Classical spins with pseudo-dipolar and Dzyaloshinskii–Moriya terms on the diamond lattice, with J₁, P₁, D₁ and J₃

The infinite diamond lattice has sites (0,0,0), (1,1,1), repeated with periods (2,2,0), (2,0,2) and (0,2,2), with metric R² = x² + y² + z². Each site has a classical unit vector S in three dimensions, and each pair of class 1 has the energy J₁ S·S′ + P₁(n·S)(n·S′) + D₁ n·(S×S′) and each pair of class 3 has the energy J₃ S·S′. For the separation (x, y, z) from S to S′, n is the shortest integer vector along it.

class | R² | example | pairs per site
1 | 3 | (0,0,0) to (1,1,1) | 2
3 | 11 | (0,0,0) to (−3,1,1) | 6

Bound the ground-state energy per site, E₀, for (J₁, P₁, D₁, J₃) = (1, 1, 2, −1), (−4, −1, 6, −1), (−6, 1, −6, 2) and (1, 2, 6, −1).

Decimal bounds are rounded outwards (lower ones down, upper ones up). Gaps come from the printed bounds.

The Luttinger–Tisza method relaxes |S| = 1 on every site to ⟨|S|²⟩ = 1 on average. The energy is then a quadratic form in Fourier modes, so E₀ ≥ min λ(k), where λ is the lowest eigenvalue of Λ = ½ Σ M e^(ik·r), summed over the separations r from one sublattice to another, with M the matrix of a bond S·MS′. Here k·r = ux + vy + wz, and the sublattices are those of (0,0,0) and (1,1,1). The nonzero upper entries are
Λ(1x,2x) = Λ(1y,2y) = Λ(1z,2z) = 2J₁(cos u cos v cos w − i sin u sin v sin w) + 2P₁(cos u cos v cos w − i sin u sin v sin w) + 2J₃(cos 3u cos v cos w + i sin 3u sin v sin w + cos u cos 3v cos w + i sin u sin 3v sin w + cos u cos v cos 3w + i sin u sin v sin 3w)
Λ(1x,2y) = 2P₁(i cos u cos v sin w − sin u sin v cos w) + 2D₁(i cos u cos v sin w − sin u sin v cos w)
Λ(1x,2z) = 2P₁(i cos u sin v cos w − sin u cos v sin w) − 2D₁(i cos u sin v cos w − sin u cos v sin w)
Λ(1y,2x) = 2P₁(i cos u cos v sin w − sin u sin v cos w) − 2D₁(i cos u cos v sin w − sin u sin v cos w)
Λ(1y,2z) = −2P₁(cos u sin v sin w − i sin u cos v cos w) − 2D₁(cos u sin v sin w − i sin u cos v cos w)
Λ(1z,2x) = 2P₁(i cos u sin v cos w − sin u cos v sin w) + 2D₁(i cos u sin v cos w − sin u cos v sin w)
Λ(1z,2y) = −2P₁(cos u sin v sin w − i sin u cos v cos w) + 2D₁(cos u sin v sin w − i sin u cos v cos w)

Symmetric points of the zone, with some exact eigenvalues, are:
k₁ = (0°, 0°, 0°): −2J₁ − 2P₁ − 6J₃ (×3), 2J₁ + 2P₁ + 6J₃ (×3)
k₂ = (90°, 0°, 0°): −2P₁ − 2D₁, 2P₁ − 2D₁, 0 (×2), 2D₁ − 2P₁, 2P₁ + 2D₁
k₃ = (90°, 45°, 0°)
k₄ = (45°, 45°, 45°): J₁ − P₁ − 3J₃, P₁ + 3J₃ − J₁, and four more

For (1, 1, 2, −1), the largest singular value of M is 4 in class 1 and 1 in class 3, so term by term E₀ ≥ −2·4 − 6·1 = −14.
In floating point, λ = −2, −6, −4.4721, −6.9282 at the symmetric points. The least found is −7.0531, at k = (41.5°, 41.5°, 41.5°). A grid of N steps along each reciprocal period misses at most B(2π/N)²/8, where B sums bounds on Λ's second derivatives in those phases. With B = 153/8, the grids N = 8, 64, 8192 (refined only where needed, in interval arithmetic) have the least λ = −6.9282, −7.0492, −7.0531, and so prove E₀ ≥ −8.5, −7.073, −7.0532, in 5 s.
Coplanar spins with periods (2,0,2), (0,2,2), (2,2,−4), pointing along [1569,−392,1177] at (0,0,0); [−1585,1132,−453] at (1,1,1); [−1569,392,−1177] at (4,0,0); [1585,−1132,453] at (5,1,1), have energies per site, coupling by coupling, of (−0.86599, −1.73198, −1.73227, −2.59797) and E ≤ −6.9282. Coplanar spins at azimuth k·r + φ on the site at r (one φ for each sublattice), with k = (41.5°, 41.5°, 41.5°), φ = (0°, −165.2°), all at polar angle 90° (as whenever none is given), turning right-handedly about (1,1,1) and averaged over a common phase, have energies (−0.9610, −1.7867, −1.9077, −2.3976) and E ≤ −7.0530. So −7.0532 ≤ E₀ ≤ −7.0530. Relative to the size of the upper bound, the gaps were 98% (terms) and 0.0028% (Luttinger–Tisza, all from the grid and rounding).

For (−4, −1, 6, −1), the largest singular value of M is √124 in class 1 and 1 in class 3, so term by term E₀ ≥ −2·√124 − 6·1 ≥ −28.28.
Here λ = −16, −14, −12.1655, −10.8167 at the symmetric points. The least found is −18.3152, at k = (23.2°, 0°, 0°). With B = 63/2, the grids N = 8, 64, 8192 have the least λ = −18.3132, −18.3132, −18.3152, and so prove E₀ ≥ −20.8, −18.352, −18.3153, in 5 s. The eigenvector there is elliptical, with axis ratio 0.94 on the first sublattice.
Coplanar spins, optimized in the 8-site cell with periods (2,0,2), (0,2,2), (4,6,−6) (directions not listed), have energies (−6.182205, −1.721232, −7.118054, −2.054805) and E ≤ −17.0762. Coplanar spins with k = (0°, 0°, −22.9°), φ = (0°, 0°), turning right-handedly about (0,0,1) and averaged over a common phase, have energies (−7.36948, −1.84237, −4.66949, −4.41124) and E ≤ −18.2925. So −18.3153 ≤ E₀ ≤ −18.2925. The gaps were 55% (terms) and 0.12% (Luttinger–Tisza).

For (−6, 1, −6, 2), the largest singular value of M is 12 in class 1 and 2 in class 3, so term by term E₀ ≥ −2·12 − 6·2 = −36.
Here λ = −2, −14, −12.1655, −14.4222 at the symmetric points. The least found is −16.3372, at k = (59°, 32.7°, 19.8°). With B = 351/8, the grids N = 8, 64, 8192 have the least λ = −16.2804, −16.3362, −16.3372, and so prove E₀ ≥ −19.7, −16.390, −16.3373, in 60 s.
Noncoplanar spins, optimized in the 8-site cell with periods (2,0,2), (0,4,0), (4,0,−4) (directions not listed), have energies (−5.4525, 1.0303, −9.8871, −1.8175) and E ≤ −16.1268. So −16.3373 ≤ E₀ ≤ −16.1268. The gaps were 123% (terms) and 1.3% (Luttinger–Tisza).

For (1, 2, 6, −1), the largest singular value of M is √109 in class 1 and 1 in class 3, so term by term E₀ ≥ −2·√109 − 6·1 ≥ −26.89.
Here λ = 0, −16, −12.6491, −13.1149 at the symmetric points. The least found is −16, at k₂. With B = 117/4, the grids N = 8, 64, 8192 each have the least λ = −16, and so prove E₀ ≥ −18.3, −16.036, −16.0001, in 8 s.
Coplanar spins with periods (2,0,2), (2,0,−2), (0,4,0), pointing along [0,0,−1] at (0,0,0); [1,0,0] at (1,1,1); [0,0,1] at (2,2,0); [−1,0,0] at (3,3,1), have energies (0, −4, −12, 0) and E = −16. So −16.0001 ≤ E₀ ≤ −16. The gaps were 68% (terms) and 0.00063% (Luttinger–Tisza, all from the grid and rounding).